Kambe's coupling scheme for a Heisenberg magnet on a graph of six sites and 15 bonds

Site i has spin sᵢ and spin vector Sᵢ (ħ = 1). Find the lowest eigenvalue E₀, and the fields h at which the magnetization jumps when −hΣᵢ Sᵢᶻ is added, for
  (a) H = S₁·S₂ + 2S₁·S₃ + 2S₁·S₄ + 3S₁·S₅ + 3S₁·S₆ + 2S₂·S₃ + 2S₂·S₄ + 3S₂·S₅ + 3S₂·S₆ + 5S₃·S₄ + 3S₃·S₅ + 3S₃·S₆ + 3S₄·S₅ + 3S₄·S₆ + 4S₅·S₆, with all spins 1/2
  (b) H = S₁·S₂ + 2S₁·S₃ + 2S₁·S₄ + 2S₁·S₅ + 2S₁·S₆ + 2S₂·S₃ + 2S₂·S₄ + 2S₂·S₅ + 2S₂·S₆ − 2S₃·S₄ + 2S₃·S₅ + 2S₃·S₆ + 2S₄·S₅ + 2S₄·S₆ − 2S₅·S₆, with all spins 1
  (c) H = 6S₁·S₂ + S₁·S₃ + S₁·S₄ + S₁·S₅ + S₁·S₆ + S₂·S₃ + S₂·S₄ + S₂·S₅ + S₂·S₆ + 3S₃·S₄ + S₃·S₅ + S₃·S₆ + S₄·S₅ + S₄·S₆ + 6S₅·S₆, with all spins 1/2
  (d) H = 5S₁·S₂ + 6S₁·S₃ + 6S₁·S₄ + 3S₁·S₅ + 3S₁·S₆ + 6S₂·S₃ + 6S₂·S₄ + 3S₂·S₅ + 3S₂·S₆ − S₃·S₄ + 3S₃·S₅ + 3S₃·S₆ + 3S₄·S₅ + 3S₄·S₆ + 2S₅·S₆, with all spins 1/2

(a) Let A = S₁ + S₂, B = S₃ + S₄, C = A + B, D = S₅ + S₆, S = C + D. Then
  H = S₁·S₂ + 5S₃·S₄ + 2A·B + 4S₅·S₆ + 3C·D = −(1/2)A² + (3/2)B² − (1/2)C² + (1/2)D² + (3/2)S² − 15/2.
These squares commute, a group of spin p has the square p(p + 1), and only the triangle rule ties their spins. For each spin of each group, keep the least sum of the terms within it, with the spins of its two parts that reach it:
  For A, spin 0 gives 0; 1 gives −1
  For B, spin 0 gives 0; 1 gives 3
  For C, spin 0 from (0, 0) gives 0; 1 from (1, 0) gives −1 − 1 = −2; 2 from (1, 1) gives −1 + 3 − 3 = −1
  For D, spin 0 gives 0; 1 gives 1
  For S, spin 0 from (1, 1) gives −2 + 1 = −1; 1 from (1, 0) gives −2 + 3 = 1; 2 from (1, 1) gives −2 + 1 + 9 = 8; 3 from (2, 1) gives −1 + 1 + 18 = 18

So E₀ = −1 − 15/2 = −17/2, at total spin 0. Minimizing each square separately would give −23/2, 35% too low. The slopes of the lower convex hull of the last line are the fields: the magnetization jumps to 1 at h = 2, to 2 at h = 7 and to 3 at h = 10.

(b) With the same groups,
  H = S₁·S₂ − 2S₃·S₄ + 2A·B − 2S₅·S₆ + 2C·D = −(1/2)A² − 2B² − 2D² + S² + 6.
The least partial sums are
  For A, spin 0 gives 0; 1 gives −1; 2 gives −3
  For B, spin 0 gives 0; 1 gives −4; 2 gives −12
  For C, spin 0 from (2, 2) gives −3 − 12 = −15; 1 from (2, 2) gives −3 − 12 = −15; 2 from (2, 2) gives −3 − 12 = −15; 3 from (2, 2) gives −3 − 12 = −15; 4 from (2, 2) gives −3 − 12 = −15
  For D, spin 0 gives 0; 1 gives −4; 2 gives −12
  For S, spin 0 from (2, 2) gives −15 − 12 = −27; 1 from (1, 2) gives −15 − 12 + 2 = −25; 2 from (0, 2) gives −15 − 12 + 6 = −21; 3 from (1, 2) gives −15 − 12 + 12 = −15; 4 from (2, 2) gives −15 − 12 + 20 = −7; 5 from (3, 2) gives −15 − 12 + 30 = 3; 6 from (4, 2) gives −15 − 12 + 42 = 15

So E₀ = −27 + 6 = −21, at total spin 0. Every square is at its own optimum. The magnetization jumps to 1 at h = 2, to 2 at h = 4, to 3 at h = 6, to 4 at h = 8, to 5 at h = 10 and to 6 at h = 12.

(c) With the same groups,
  H = 6S₁·S₂ + 3S₃·S₄ + A·B + 6S₅·S₆ + C·D = (5/2)A² + B² + (5/2)D² + (1/2)S² − 45/4.
The least partial sums are
  For A, spin 0 gives 0; 1 gives 5
  For B, spin 0 gives 0; 1 gives 2
  For C, spin 0 from (0, 0) gives 0; 1 from (0, 1) gives 2; 2 from (1, 1) gives 5 + 2 = 7
  For D, spin 0 gives 0; 1 gives 5
  For S, spin 0 from (0, 0) gives 0; 1 from (1, 0) gives 2 + 1 = 3; 2 from (1, 1) gives 2 + 5 + 3 = 10; 3 from (2, 1) gives 7 + 5 + 6 = 18

So E₀ = −45/4, at total spin 0. Every square is at its own optimum. The magnetization jumps to 1 at h = 3, to 2 at h = 7 and to 3 at h = 8.

(d) With the same groups,
  H = 5S₁·S₂ − S₃·S₄ + 6A·B + 2S₅·S₆ + 3C·D = −(1/2)A² − (7/2)B² + (3/2)C² − (1/2)D² + (3/2)S² − 9/2.
The least partial sums are
  For A, spin 0 gives 0; 1 gives −1
  For B, spin 0 gives 0; 1 gives −7
  For C, spin 0 from (1, 1) gives −1 − 7 = −8; 1 from (1, 1) gives −1 − 7 + 3 = −5; 2 from (1, 1) gives −1 − 7 + 9 = 1
  For D, spin 0 gives 0; 1 gives −1
  For S, spin 0 from (0, 0) gives −8; 1 from (0, 1) gives −8 − 1 + 3 = −6; 2 from (1, 1) gives −5 − 1 + 9 = 3; 3 from (2, 1) gives 1 − 1 + 18 = 18

So E₀ = −8 − 9/2 = −25/2, at total spin 0. Minimizing each square separately would give −27/2, 8.0% too low. The magnetization jumps to 1 at h = 2, to 2 at h = 9 and to 3 at h = 15.